Local energies of the spin-(½, 1) XXZ chain with single-ion anisotropy

Each cell n ∈ ℤ has spins aₙ and bₙ of lengths ½ and 1 (ħ = 1), and

H = Σₙ [aˣₙbˣₙ + aʸₙbʸₙ + bˣₙaˣₙ₊₁ + bʸₙaʸₙ₊₁ + 3 (aᶻₙbᶻₙ + bᶻₙaᶻₙ₊₁) + (bᶻₙ)²].

Bound the ground-state energy per cell, e, by Barta's inequality with Jastrow functions.

Bounds are rounded outwards (lower ones down, upper ones and ⟨H⟩ up), but values after ≈ are rounded to the nearest. Gaps come from the printed bounds.

Turning every aₙ by π about z leaves no positive off-diagonal element. The ground state is then nonnegative, so for any ψ > 0, e is an average of the local energy Hψ/ψ per cell over configurations, and at least its minimum. For spins of length s and z component m, put ψ = φ Π √binomial(2s, s + m). A step from m to m ± 1 then contributes s ∓ m in place of a square root. A pattern lists the sites in the order a₁, b₁, a₂, … and repeats. In patterns, +, 0 and − are m = 1, 0 and −1.

For φ = 1 the local energy is 4 on ↑+, −1 on ↑0, −4 on ↑−, 1.5 on ↑+↑0 and −2.5 on ↑0↑−, and a search of all patterns finds nothing lower than −4.

For φ = Πₙ u^((bᶻₙ)²), lowering aᶻₙ and raising bᶻₙ multiplies φ by u^(2bᶻₙ + 1); lowering bᶻₙ and raising aᶻₙ₊₁, by u^(−2bᶻₙ + 1) (with the values before the move).

pattern | local energy | at u = 5/2
↑+ | 4 | 4.0000
↑0 | −u | −2.5000
↑− | −2 − 2u⁻¹ | −2.8000
↑+↑0 | 2 − 0.5u | 0.7500
↑0↑− | −1 − u⁻¹ − 0.5u | −2.6500

Each piece of the local energy depends on at most two consecutive spins, so a configuration is a path through overlapping words, and the lowest is a cycle. The table shows a few, including the lowest from a search of them all, the pattern ↑−, so e ≥ −2.8.

For φ = Πₙ u^(2 (aᶻₙbᶻₙ + bᶻₙaᶻₙ₊₁)) v^((bᶻₙ)²), lowering aᶻₙ and raising bᶻₙ multiplies φ by u^(−2bᶻₙ₋₁ − 2bᶻₙ + 2aᶻₙ₊₁ − 1) v^(2bᶻₙ + 1); lowering bᶻₙ and raising aᶻₙ₊₁, by u^(−2aᶻₙ + 2bᶻₙ + 2bᶻₙ₊₁ − 1) v^(−2bᶻₙ + 1).

pattern | local energy | at u = 3/5, v = 5/6
↑+ | 4 | 4.0000
↑0 | −v | −0.8333
↑− | −2 − 2u⁴v⁻¹ | −2.3110
↑+↑0 | 2 − 0.5u⁻²v | 0.8426
↑+↓− | 1 − u⁻²v⁻¹ | −2.3333
↑0↓0 | −u⁻²v | −2.3148

With words of four spins, the search finds no cycle below the pattern ↑+↓−, so e ≥ −7/3 ≈ −2.3333.

For φ = Πₙ u^(2 (aᶻₙbᶻₙ + bᶻₙaᶻₙ₊₁)) v^(2 aᶻₙaᶻₙ₊₁) w^((bᶻₙ)²) t^(bᶻₙbᶻₙ₊₁), lowering aᶻₙ and raising bᶻₙ multiplies φ by u^(−2bᶻₙ₋₁ − 2bᶻₙ + 2aᶻₙ₊₁ − 1) v^(−2aᶻₙ₋₁ − 2aᶻₙ₊₁) w^(2bᶻₙ + 1) t^(bᶻₙ₋₁ + bᶻₙ₊₁); lowering bᶻₙ and raising aᶻₙ₊₁, by u^(−2aᶻₙ + 2bᶻₙ + 2bᶻₙ₊₁ − 1) v^(2aᶻₙ + 2aᶻₙ₊₂) w^(−2bᶻₙ + 1) t^(−bᶻₙ₋₁ − bᶻₙ₊₁).

pattern | local energy | at u = 9/13, v = 24/25, w = 25/22, t = 11/8
↑+ | 4 | 4.0000
↑0 | −v⁻²w | −1.2330
↑− | −2 − 2u⁴v⁻²w⁻¹t⁻² | −2.23204
↑+↑0 | 2 − 0.5u⁻²v⁻²wt² | −0.4319
↑+↓0 | 0.5 − 0.25(u⁻⁴v²wt² + v²wt⁻²) − 0.5v²w⁻¹ | −2.1988
↑+↓− | 1 − u⁻²v²w⁻¹t² | −2.1991
↑0↓+↓0 | −2/3 − (1/3)(u⁻²v²wt + wt⁻¹) − (2/3)u²w⁻¹ | −2.2248
↑+↑0↓+↓0 | 0.5 − 0.25(u⁻⁴wt² + wt⁻²) − 0.5u²w⁻¹ | −2.1993

With words of six spins, the search finds no cycle below the pattern ↑−, so e ≥ −2.2321.

A matrix-product state of bond dimension 16 gives e ≤ −2.197773. Each row below optimizes one factor for every product of z components of its type and of even degree. Distances count places in the order above. The factors printed above were simplified, so a row of the same type can do better. A gap is the distance to −2.197773 as a fraction of that bound's depth below the infinite-temperature energy of 2/3.

products | factors | e ≥ | gap | some lowest patterns | ⟨H⟩ in ψ | time
one site | 1 | −2.733 | 19% | ↑−, ↓+, ↓0 | 0.237 | 0.01 s
pairs, distance ≤ 1 | 3 | −2.313 | 4.0% | ↑−, ↓+, ↑+↓− | −1.722 | 0.02 s
pairs, distance ≤ 2 | 5 | −2.229 | 1.1% | ↑−, ↓+, ↑+↓0 | −1.700 | 0.01 s
pairs, distance ≤ 3 | 7 | −2.217 | 0.67% | ↑−, ↓+, ↑0↓+↓0 | −1.794 | 0.03 s
pairs, distance ≤ 4 | 9 | −2.212 | 0.50% | ↑−, ↓+, ↑+↓+↓0 | −1.793 | 0.1 s
degree ≤ 4, distance ≤ 2 | 9 | −2.210 | 0.43% | ↑0, ↑−, ↓+ | −1.883 | 0.03 s
degree ≤ 4, distance ≤ 3 | 19 | −2.2015 | 0.13% | ↑−, ↓+, ↑0↓0 | −1.955 | 0.2 s

So local energies and that state give −2.2015 ≤ e ≤ −2.197773. The lower bound comes from the optimized factors of the row “degree ≤ 4, distance ≤ 3”, by a separate certificate that is not printed. For comparison, locally translation-invariant density matrices on seven spins give e ≥ −2.197799 (1 s), a gap of 0.000026, which is 143 times narrower than the 0.003727 of local energies. Altogether, with those density matrices, −2.197799 ≤ e ≤ −2.197773.